A moment hierarchy for spins 5/2 on a tube of 4 stacked pentagons

All 20 sites have spin s = 5/2. H = Σ J Sᵢ·Sⱼ over 35 bonds:
J = 2 on the path 1–2–…–5, the path 6–7–…–10, the path 11–12–…–15, the path 16–17–…–20, 1–5, 6–10, 11–15, 16–20
J = 1 on 1–6, 2–7, 3–8, 4–9, 5–10, 6–11, 7–12, 8–13, 9–14, 10–15, 11–16, 12–17, 13–18, 14–19, 15–20
It has 3.7×10¹⁵ states and 20 site symmetries. Enclose its ground-state energy E₀.

Bounds, including those in the coupled state's steps, are rounded outwards (lower ones down, upper ones up). Gaps and percentages come from the printed bounds.

Luttinger–Tisza. As a matrix, J + diag(μ) ⪰ 0 for μ = 4.24 on {1…5,16…20} and 5.24 on {6…15}. Then H + ½Σ μSᵢ² is a sum of squares, and E₀ ≥ −½Σ μ s(s+1) = −½(10×4.24×8.75 + 10×5.24×8.75) ≥ −414.75. With s² instead, unentangled states have ⟨H⟩ ≥ −296.25.

Or split H into solvable pieces and their symmetry images, and add up the minima. S(A) sums the spins on the sites A:
  S₁·S(2,5,6) ≥ −(5/2)×(15/2 + 1) = −21.25 [10 images]
  0.5 S₆·S(7,10,11) ≥ −0.5×(5/2)×(15/2 + 1) = −10.625 [10 images]
  0.5 S₆·S(7,10) ≥ −0.5×(5/2)×(5 + 1) = −7.5 [10 images]
Pairs in several pieces get their full J: 2×1 = 2 on 1–2; 4×0.5 = 2 on 6–7; 2×0.5 = 1 on 6–11 (and pairs equivalent by symmetry). So E₀ ≥ −10×21.25 − 10×10.625 − 10×7.5 = −393.75. Luttinger–Tisza's optimum would make S₁·S(2,5,6) ≈ −22.9, below its minimum.

From above, couple spins of sizes a and b to c (a ⊗ b → c), step by step. In a coupled state Sᵢ acts as gᵢS(A) (projection theorem), with g = 1 at first. Joining A to B adds the energy K times the product S(A)·S(B), where K = Σ J gᵢgⱼ over the bonds between them:
  Align S(1,7,11,20) to 10: g = 1/4.
  Align S(2,12,16) to 15/2: g = 1/3.
  Align S(3,13,17) to 15/2: g = 1/3.
  Align S(4,8,14) to 15/2: g = 1/3.
  Align S(5,6,15) to 15/2: g = 1/3.
  S(5,6,15) with S₁₀, 15/2 ⊗ 5/2 → 5: product (30 − 63.75 − 8.75)/2 = −21.25, K = 2×1×(1/3) + 2×(1/3) = 4/3, energy −85/3; g scales by (63.75 − 21.25)/30 = 17/12 and −5/12.
  S(4,8,14) with S₉, 15/2 ⊗ 5/2 → 5: product (30 − 63.75 − 8.75)/2 = −21.25, K = 2×1×(1/3) + 2×(1/3) = 4/3, energy −85/3; g scales by (63.75 − 21.25)/30 = 17/12 and −5/12.
  S(4,8,9,14) with S₁₈, 5 ⊗ 5/2 → 15/2: product (63.75 − 30 − 8.75)/2 = 12.5, K = 0, energy 0; g scales by (30 + 12.5)/63.75 = 2/3 and 1/3.
  S(4,8,9,14,18) with S₁₉, 15/2 ⊗ 5/2 → 5: product (30 − 63.75 − 8.75)/2 = −21.25, K = 1×(17/54) + 2×(1/3) = 53/54, energy −4505/216; g scales by (63.75 − 21.25)/30 = 17/12 and −5/12.
  S(1,7,11,20) with S(5,6,10,15), 10 ⊗ 5 → 5: product (30 − 110 − 30)/2 = −55, K = 3×2×(1/4)×(17/36) + 3×1×(1/4)×(17/36) = 1.0625, energy −58.4375; g scales by (110 − 55)/30 = 11/6 and −5/6.
  S(1,5,6,7,10,11,15,20) with S(2,12,16), 5 ⊗ 15/2 → 5/2: product (8.75 − 30 − 63.75)/2 = −42.5, K = 3×2×(1/3)×(11/24) + 3×1×(1/3)×(11/24) = 1.375, energy −58.4375; g scales by (30 − 42.5)/8.75 = −10/7 and 17/7.
  S(3,13,17) with S(4,8,9,14,18,19), 15/2 ⊗ 5 → 5/2: product (8.75 − 63.75 − 30)/2 = −42.5, K = 2×2×(1/3)×(289/648) + 2×1×(1/3)×(289/648) + 1×(1/3)×(17/36) + 2×(1/3)×(17/36) = 221/162, energy < −57.978; g scales by (63.75 − 42.5)/8.75 = 17/7 and −10/7.
  S(1,2,5,6,7,10,11,12,15,16,20) with S(3,4,8,9,13,14,17,18,19), 5/2 ⊗ 5/2 → 0: product (0 − 8.75 − 8.75)/2 = −8.75, K > 2.6517, energy < −23.202.
So E₀ ≤ −2×85/3 − 4505/216 − 2×58.4375 − 57.978 − 23.202 < −275.57, with S = 0.

Matrix-product states of spin 0 keeping 10, 30, 100 and 300 multiplets (53 s) certify E₀ ≤ −319.88, −328.18, −329.17 and −329.25. From below, minimize ⟨H⟩ over moments that obey ⟨O†O⟩ ≥ 0 for O in a growing span of operators, and two commutator conditions that any ground state meets. Quadratics are Sᵢ·Sⱼ, Sᵢ×Sⱼ and the symmetric traceless tensors SᵢᵃSⱼᵇ (also with i = j). Gaps are relative to the best trial energy, −329.25:
  the identity and the 20 spins, which is Luttinger–Tisza with the best μ (16 moments, <0.1 s): E₀ ≥ −414.41, gap 26%
  + quadratics on the 35 bonds (177 moments, 0.1 s): E₀ ≥ −336.38, gap 2.2%
  + quadratics on 95 pairs within distance 2 (645 moments, 0.9 s): E₀ ≥ −334.97, gap 1.7%
  + quadratics on all 190 pairs (1015 moments, 4 s): E₀ ≥ −334.00, gap 1.4%
  + ⟨[H, Sᵢ·Sⱼ×Sₖ]⟩ = 0 (1015 moments, 4 s): E₀ ≥ −333.81, gap 1.4%
  + ⟨[O†, [H, O]]⟩ ≥ 0 (1015 moments, 11 s): E₀ ≥ −332.62, gap 1.0%
  + Sᵢ(Sⱼ·Sₖ) and Sᵢ·Sⱼ×Sₖ on connected sites (4157 moments, 60 s): E₀ ≥ −329.92, gap 0.20%
So −16.496 ≤ E₀/20 ≤ −16.462. Entanglement gains at least −296.25 + 329.25 = 33, and the enclosure's width, 0.67, is 2.0% of that.

The quadratics gain 80.41 in reaching −334.00. That bound falls to −341.64 (10% of the gain lost) without Sᵢ·Sⱼ, falls to −392.63 (73% of the gain lost) without Sᵢ×Sⱼ and falls to −334.09 (under 1% of the gain lost) without the tensors.

Uncertified mean ⟨Sᵢ·Sⱼ⟩ in the last relaxation (trial state in brackets), for 125 of the 190 pairs:
  distance 1: −5.95 (−5.93) on 10 pairs like 1–2, −6.43 (−6.43) on 10 pairs like 1–6, −5.76 (−5.74) on 10 pairs like 6–7, −6.32 (−6.32) on 5 pairs like 6–11
  distance 2: 1.92 (1.91) on 10 pairs like 1–3, 4.78 (4.78) on 20 pairs like 1–7, 5.39 (5.40) on 10 pairs like 1–11
  distance 3: −1.83 (−1.83) on 20 pairs like 1–8
  distance 4: 1.65 (1.65) on 20 pairs like 1–13
  distance 5: −1.56 (−1.57) on 10 pairs like 1–18
The pieces' gap of 20% arises as the trial state's unrounded correlations give S₁·S(2,5,6) ≈ −18.3 against −21.25, 0.5 S₆·S(7,10,11) ≈ −8.9 against −10.625 and 0.5 S₆·S(7,10) ≈ −5.7 against −7.5.

With ⟨H⟩ at most the trial energy, quadratics and commutators certify that in any ground state ⟨Sᵢ·Sⱼ⟩, averaged over the 10 pairs like 6–7, is in [−5.93, −5.55], out of [−8.75, 6.25]. Likewise S(S+1) ≤ 13.8, so the total spin is at most 3.